Heat-bath dynamics of the 5-state Potts chain

Each site of an infinite chain has one of the colours a, b, c, d, e. A configuration's weight has a factor 1/4 for each pair of equal neighbours and 1/2 for each a. At rate 1 each site is redrawn given all the others. Bound the generator's gap Δ in equilibrium.

All bounds are rounded outwards (lower ones down, upper ones up). The percentage width comes from the printed bounds, as does the percentage after “at least”, which is rounded down.

Minus the generator is H = Σhᵢ, with projectors hᵢ = 1 − (conditional average over site i). In each context, with a dot for that site, the odds of a:b:c:d:e are
1:32:32:32:32 in a·a
1:2:8:8:8 in a·b b·a
1:8:2:8:8 in a·c c·a
1:8:8:2:8 in a·d d·a
1:8:8:8:2 in a·e e·a
8:1:16:16:16 in b·b
2:1:1:4:4 in b·c c·b
2:1:4:1:4 in b·d d·b
2:1:4:4:1 in b·e e·b
8:16:1:16:16 in c·c
2:4:1:1:4 in c·d d·c
2:4:1:4:1 in c·e e·c
8:16:16:1:16 in d·d
2:4:4:1:1 in d·e e·d
8:16:16:16:1 in e·e

Path coupling gives Δ ≥ κ if a one-site difference between two copies always heals faster, by κ, than it spreads. The difference heals at rate 1, and spreads at the total variation by which it shifts a neighbour's law. When the site beyond is a, b, c, d, e, that is:
difference | either side | worst total
a/b | 202/1161, 53/513, 23/108, 23/108, 23/108 | 23/54
a/c | 202/1161, 23/108, 53/513, 23/108, 23/108 | 23/54
a/d | 202/1161, 23/108, 23/108, 53/513, 23/108 | 23/54
a/e | 202/1161, 23/108, 23/108, 23/108, 53/513 | 23/54
b/c | 2/9, 15/76, 15/76, 1/4, 1/4 | 1/2
b/d | 2/9, 15/76, 1/4, 15/76, 1/4 | 1/2
b/e | 2/9, 15/76, 1/4, 1/4, 15/76 | 1/2
c/d | 2/9, 1/4, 15/76, 15/76, 1/4 | 1/2
c/e | 2/9, 1/4, 15/76, 1/4, 15/76 | 1/2
d/e | 2/9, 1/4, 1/4, 15/76, 15/76 | 1/2
So κ = 1 − 1/2 = 1/2.

H² is H plus anticommutators, and only nearby ones can be negative. They obey {hᵢ,hⱼ} ≥ −c(hᵢ + hⱼ), with c the largest canonical correlation below 1 between the two sites, given the rest. The leading cases, one for each nonzero value:
context | joint weights | c²
a··a | [[1,32,32,32,32], [32,64,256,256,256], [32,256,64,256,256], [32,256,256,64,256], [32,256,256,256,64]] | 4/81
a··b | [[1,2,8,8,8], [32,4,64,64,64], [32,16,16,64,64], [32,16,64,16,64], [32,16,64,64,16]] | 1/18
b··b | [[4,8,32,32,32], [8,1,16,16,16], [32,16,16,64,64], [32,16,64,16,64], [32,16,64,64,16]] | 1/16
So c ≤ 1/4: H² ≥ (1 − 2c)H gives Δ ≥ 1/2.

The transfer matrix on a, b, c, d, e is [[1,8,8,8,8], [4,2,8,8,8], [4,8,2,8,8], [4,8,8,2,8], [4,8,8,8,2]]/8. From (4x + 3)³(32x² − 108x − 51) = 0 its top eigenvalue is (27 + √1137)/16, with left vector (1, 1.835, 1.835, 1.835, 1.835) and right (1, 0.9175, 0.9175, 0.9175, 0.9175). Unrounded, these give P(a) = 0.129, P(b) = 0.218, P(c) = 0.218, P(d) = 0.218, P(e) = 0.218, which add up to 1 before rounding.

Upper bounds. A test function Σₓe^(ikx)uₓ gives Δ ≤ f/S, its Dirichlet form over its variance, per site. Below, [w] is 1 where the string w occurs and 0 elsewhere. S is the Fourier sum of the covariances at all distances, and both come from unrounded values. The best few distinct bounds from each length of string, with k the best multiple of π/2 or π/3 for each u:
u | mean | covariance at distance 0, 1, … | k | S | f | Δ ≤
[a] | 0.129 | 0.113, −0.0125, 0.00138 | π | 0.1406 | 0.1096 | 0.780
[b] | 0.218 | 0.170, −0.0330, 0.00646 | π | 0.2525 | 0.1568 | 0.621
[a] − [b] | −0.0884 | 0.339, −0.0517, 0.00853 | π | 0.463 | 0.321 | 0.694
[b] − [c] | 0 | 0.435, −0.0860, 0.0170 | π | 0.650 | 0.400 | 0.616
[ab] | 0.0313 | 0.0303, −0.000977, 0.000108 | π | 0.0325 | 0.0492 | 1.52
[bc] | 0.0574 | 0.0541, −0.00329, 0.000693 | π | 0.0624 | 0.0812 | 1.31
Optimizing u on 2, 3, 4 sites (20, 100, 500 parameters, 0.9 s) gives Δ ≤ 0.616, 0.612, 0.612 at k = π.

Lower bounds. Let εₘ be the least nonzero level of m consecutive terms with the worst fixed boundary. Terms more than 1 apart commute, so their products are ≥ 0, and ‖h‖ ≤ 1. Squaring the block and adding its translates, as Knabe did, then gives Δ ≥ (mεₘ − 1)/(m − 1). Gosset and Mozgunov's weights j(m + 1 − j) on the terms give (25/18)(ε₃ − 3/10) at m = 3. A semidefinite program also finds a γ for which H² − γH splits into positive m-term pieces and positive distant products, so Δ ≥ γ.
m | largest matrix | εₘ ≥ | that boundary | Knabe | Gosset–Mozgunov | unknowns in the program | γ | seconds
2 | 25 | 3/4 | b…b | 1/2 | 1/2 | 250 | 0.556 | 0.2
3 | 125 | 0.6947 | b…b | 0.542 | 0.548 | – | not run | 0.1

So 0.556 ≤ Δ ≤ 0.612, a width of 9.2% of the upper bound. The level ε₃ exceeds Δ by at least 13%.